The head of the 3 ← 0 band of ¹²C³⁵Cl⁻

For the ³Σ⁻ state of ¹²C³⁵Cl⁻, with electron spin ignored, let ρ = r/(1.889 Å) > 0 be the scaled bond length and z = 1 − 1/ρ. At rotational quantum number J, in cm⁻¹,

H_J = 0.5288(−d²/dρ² + J(J + 1)/ρ²) + V, V = 107300z² − 120000z³ + 43000z⁴ − 410000z⁵ + 1400000z⁶.

The constant B = 0.5288 belongs to the reduced mass 8.9341 u. V was fitted to CCSD(T)/def2-TZVPPD energies from 1.61 to 2.46 Å (rms error 4 cm⁻¹ about its unrounded minimum) and made to keep a single well outside that range; the rounded numbers define H_J.

Its eigenvalues are E(v, J), v = 0, 1, …. The R branch has lines R(J) = E(3, J + 1) − E(0, J). Find a J at which they stop rising and turn back, and prove it. All claims are about this model, not about experiment.

Bounds, including derived ones, are rounded outwards (lower ones down, upper ones up). Widths come from the rounded bounds, not all of which are printed.

An uncertified grid solution has rotational constants B₀ = 0.52504 and B₃ = 0.50247. With m = J + 1 the lines are then near 1377.99 + 1.02751m − 0.02257m², highest at J ≈ 21.8. The centrifugal term −4Dm³, with D = 0.5288²/107300 = 2.61×10⁻⁶, moves this to 21.4, and the grid's own lines peak at J = 21. A proof needs opposite signs for

R(21) − R(20) = E(3, 22) − E(3, 21) − E(0, 21) + E(0, 20),
R(22) − R(21) = E(3, 23) − E(3, 22) − E(0, 22) + E(0, 21).

Upper bounds alone decide neither. Sharp lower bounds up to v = 3 need a rough one on v = 4. Sturm's theorem gives V ≥ 75000(z − 0.0024)² − 2 on z < 1. This Kratzer potential has the exact levels 75000·0.9976²·(1 − g/n²) − 2, with g = 75000/0.5288 = 141830.560 and n = v + ½ + √(g + (J + ½)²). Hence E(4, 20) ≥ 1963 (n = 381.661517), E(4, 21) ≥ 1984.2 (n = 381.717192), E(4, 22) ≥ 2006.4 (n = 381.775509) and E(4, 23) ≥ 2029.6 (n = 381.836468).

At J = 22, the 4 functions ρ^(442.4 + k) exp(−434ρ), k = 0, 1, 2, 3, have Ritz values θ = 502.390, 966.771, 1422.911, 1870.778, rounded up. The residuals (H − θᵢ)φᵢ of the Ritz vectors have the Gram matrix

G ≈ [42.0697, −143.001, 33.7962, −24.5244; −143.001, 508.230, −282.787, 224.901; 33.7962, −282.787, 1374.19, −734.780; −24.5244, 224.901, −734.780, 2642.97].

The distances to 2006.4 are d = 1504.01, 1039.63, 583.489, 135.622. Lehmann's lower bounds are the eigenvalues of the matrix form of Temple's formula,

θᵢδᵢⱼ − Gᵢⱼ/√(dᵢdⱼ) ≈ [502.362, 0.114, −0.036, 0.054; 0.114, 966.282, 0.363, −0.599; −0.036, 0.363, 1420.556, 2.612; 0.054, −0.599, 2.612, 1851.290],

namely E(0, 22) ≥ 502.361, E(1, 22) ≥ 966.281, E(2, 22) ≥ 1420.540 and E(3, 22) ≥ 1851.306.

The table's first two rows take their upper bounds from ρ^442.4 to ρ^445.4, times exp(−434ρ), and each later row adds one power at either end. Widths of enclosures are relative to 2B = 1.0576, the spacing of lines near the band's origin. Bounds that are not printed are kept to 7 decimals. Lehmann's times leave out optimizing the Kratzer potential and the exponents.

lower bounds | width of E(0, 22) | width of E(3, 22) | R(21) − R(20) | R(22) − R(21) | time
Kratzer | 3990% | 23300% | [−289, 289] | [−289, 289] | 200 ms
Lehmann, 4 functions | 2.7% | 1840% | [−20, 20] | [−20, 20] | 30 ms
Lehmann, 6 functions | 0.0036% | 1700% | [−18, 19] | [−18, 18] | 30 ms
Lehmann, 8 functions | 0.00038% | 8.4% | [−0.05, 0.14] | [−0.09, 0.09] | 30 ms
Lehmann, 10 functions | 9.5×10⁻⁶% | 0.043% | [0.04487, 0.04569] | [−0.0015, −0.0003] | 30 ms
Lehmann, 12 functions | 9.5×10⁻⁶% | 0.022% | [0.04509, 0.04555] | [−0.00108, −0.00061] | 40 ms
Lehmann, 14 functions | 9.5×10⁻⁶% | 0.00012% | [0.0453183, 0.0453211] | [−0.0008412, −0.0008383] | 50 ms

Both signs are first decided with 10 functions. The last row gives

J | E(0, J) | E(3, J + 1) | R(J)
20 | [457.4211039, 457.4211040] | [1846.9573891, 1846.9573904] | [1389.5362851, 1389.5362865]
21 | [479.3766439, 479.3766440] | [1868.9582488, 1868.9582501] | [1389.5816048, 1389.5816062]
22 | [502.3678480, 502.3678481] | [1891.9486131, 1891.9486145] | [1389.5807650, 1389.5807665]

So the R branch of ¹²C³⁵Cl⁻ turns back at J = 21, about 11.6 cm⁻¹ above the band's origin. The rigid estimate 21.8 is 1 line too late, and the corrected one, 21.4, names the right line.

Gaps and ratios use the printed bounds unless stated. Intermediate decimals and uncertified values are each rounded from full precision, but the formula for the lines and both estimates of J use the printed constants.